A ferromagnet with one antiferromagnetic bond on a strip of five triangles

For spins ½, Dᵢⱼ = 1/4 − Sᵢ·Sⱼ projects a pair on its singlet. Up to which K is the polarized state, of energy 0, a ground state?
  (a) H = D₁₂ + D₁₃ + D₂₃ + D₃₄ + D₃₅ + D₄₅ + D₄₆ + D₅₆ + D₅₇ + D₆₇ − K·D₂₄
  (b) H = D₁₂ + D₁₃ + D₂₃ + D₂₄ + D₃₄ + D₃₅ + D₄₅ + 2D₄₆ + D₅₆ + 2D₆₇ − K·D₅₇
  (c) H = 2D₁₂ + 2D₁₃ + 2D₂₃ + 3D₂₄ + 3D₃₅ + D₄₅ + 3D₄₆ + 2D₅₆ + 2D₅₇ + 2D₆₇ − K·D₃₄
  (d) H = D₁₂ + D₁₃ + D₂₃ + D₂₄ + D₃₄ + D₃₅ + D₄₆ + D₅₆ + D₅₇ + D₆₇ − K·D₄₅

Bounds are rounded outwards (lower ones down, upper ones up).

(a) By the octopus inequality of Caputo, Liggett and Richthammer, a star of positive couplings obeys Σᵢ JᵢDₖᵢ ≥ Σ JᵢJⱼDᵢⱼ/ΣJ, summed over the pairs of its ends, just as a star of conductances equals a mesh. Remove sites 1, 7, 6, 5 and 3 in turn:
  D₁₂ + D₁₃ ≥ (1/2)D₂₃, making (3/2)D₂₃
  D₅₇ + D₆₇ ≥ (1/2)D₅₆, making (3/2)D₅₆
  D₄₆ + (3/2)D₅₆ ≥ (3/5)D₄₅, making (8/5)D₄₅
  D₃₅ + (8/5)D₄₅ ≥ (8/13)D₃₄, making (21/13)D₃₄
  (3/2)D₂₃ + (21/13)D₃₄ ≥ (7/9)D₂₄
So H ≥ (7/9 − K)D₂₄, whatever the number of flipped spins.

One flipped spin with amplitudes cᵢ has 2⟨ψ|Dᵢⱼ|ψ⟩ = (cᵢ − cⱼ)². Take the network's voltages, in reverse order: c₂ = 27, c₄ = 0,
  c₃ = (13c₂ + 14c₄)/27 = 13
  c₅ = (5c₃ + 8c₄)/13 = 5
  c₆ = (2c₄ + 3c₅)/5 = 3
  c₇ = (c₅ + c₆)/2 = 4
  c₁ = (c₂ + c₃)/2 = 20
Then 2⟨ψ|H|ψ⟩ = 7² + 7² + 14² + 13² + 8² + 5² + 3² + 2² + 1² + 1² − 27²K = 567 − 729K. The threshold is exactly K = 7/9 ≈ 0.7778.

Subtracting the mean of c leaves this unchanged, and makes the squared norm 1348 − 72²/7 = 4252/7. At K = 1, then, the ground-state energy is at least 7/9 − 1 = −2/9 ≥ −0.2223 and at most (567 − 729)/(2·(4252/7)) = −567/4252 ≤ −0.1333. Numerically (uncertified) it is −0.144.

(b) Remove sites 1, 2, 3, 4 and 6 in turn:
  D₁₂ + D₁₃ ≥ (1/2)D₂₃, making (3/2)D₂₃
  (3/2)D₂₃ + D₂₄ ≥ (3/5)D₃₄, making (8/5)D₃₄
  (8/5)D₃₄ + D₃₅ ≥ (8/13)D₄₅, making (21/13)D₄₅
  (21/13)D₄₅ + 2D₄₆ ≥ (42/47)D₅₆, making (89/47)D₅₆
  (89/47)D₅₆ + 2D₆₇ ≥ (178/183)D₅₇
So H ≥ (178/183 − K)D₅₇.

The voltages are c₅ = 183, c₇ = 0,
  c₆ = (89c₅ + 94c₇)/183 = 89
  c₄ = (21c₅ + 26c₆)/47 = 131
  c₃ = (8c₄ + 5c₅)/13 = 151
  c₂ = (3c₃ + 2c₄)/5 = 143
  c₁ = (c₂ + c₃)/2 = 147
Then 2⟨ψ|H|ψ⟩ = 4² + 4² + 8² + 12² + 20² + 32² + 52² + 2·42² + 94² + 2·89² − 183²K = 32574 − 33489K. The threshold is exactly K = 178/183 ≈ 0.9727.

The squared norm becomes 123430 − 844²/7 = 151674/7. At K = 1, then, the ground-state energy is at least 178/183 − 1 = −5/183 ≥ −0.0274 and at most (32574 − 33489)/(2·(151674/7)) ≤ −0.0211. Numerically it is −0.0213.

(c) Remove sites 1, 2, 7, 6 and 5 in turn:
  2D₁₂ + 2D₁₃ ≥ D₂₃, making 3D₂₃
  3D₂₃ + 3D₂₄ ≥ (3/2)D₃₄
  2D₅₇ + 2D₆₇ ≥ D₅₆, making 3D₅₆
  3D₄₆ + 3D₅₆ ≥ (3/2)D₄₅, making (5/2)D₄₅
  3D₃₅ + (5/2)D₄₅ ≥ (15/11)D₃₄, making (63/22)D₃₄
So H ≥ (63/22 − K)D₃₄.

The voltages are c₃ = 44, c₄ = 0,
  c₅ = (6c₃ + 5c₄)/11 = 24
  c₆ = (c₄ + c₅)/2 = 12
  c₇ = (c₅ + c₆)/2 = 18
  c₂ = (c₃ + c₄)/2 = 22
  c₁ = (c₂ + c₃)/2 = 33
Then 2⟨ψ|H|ψ⟩ = 2·11² + 2·11² + 2·22² + 3·22² + 3·20² + 24² + 3·12² + 2·12² + 2·6² + 2·6² − 44²K = 5544 − 1936K. The threshold is exactly K = 63/22 ≈ 2.8636.

The squared norm becomes 4553 − 153²/7 = 8462/7. At K = 3, then, the ground-state energy is at least 63/22 − 3 = −3/22 ≥ −0.1364 and at most (5544 − 5808)/(2·(8462/7)) = −462/4231 ≤ −0.1091. Numerically it is −0.110.

(d) Remove sites 1, 2, 3, 7 and 6 in turn:
  D₁₂ + D₁₃ ≥ (1/2)D₂₃, making (3/2)D₂₃
  (3/2)D₂₃ + D₂₄ ≥ (3/5)D₃₄, making (8/5)D₃₄
  (8/5)D₃₄ + D₃₅ ≥ (8/13)D₄₅
  D₅₇ + D₆₇ ≥ (1/2)D₅₆, making (3/2)D₅₆
  D₄₆ + (3/2)D₅₆ ≥ (3/5)D₄₅, making (79/65)D₄₅
So H ≥ (79/65 − K)D₄₅.

The voltages are c₄ = 65, c₅ = 0,
  c₆ = (2c₄ + 3c₅)/5 = 26
  c₇ = (c₅ + c₆)/2 = 13
  c₃ = (8c₄ + 5c₅)/13 = 40
  c₂ = (3c₃ + 2c₄)/5 = 50
  c₁ = (c₂ + c₃)/2 = 45
Then 2⟨ψ|H|ψ⟩ = 5² + 5² + 10² + 15² + 25² + 40² + 39² + 26² + 13² + 13² − 65²K = 5135 − 4225K. The threshold is exactly K = 79/65 ≈ 1.2154.

The squared norm becomes 11195 − 239²/7 = 21244/7. At K = 2, then, the ground-state energy is at least 79/65 − 2 = −51/65 ≥ −0.7847 and at most (5135 − 8450)/(2·(21244/7)) ≤ −0.5461. Numerically it is −0.677.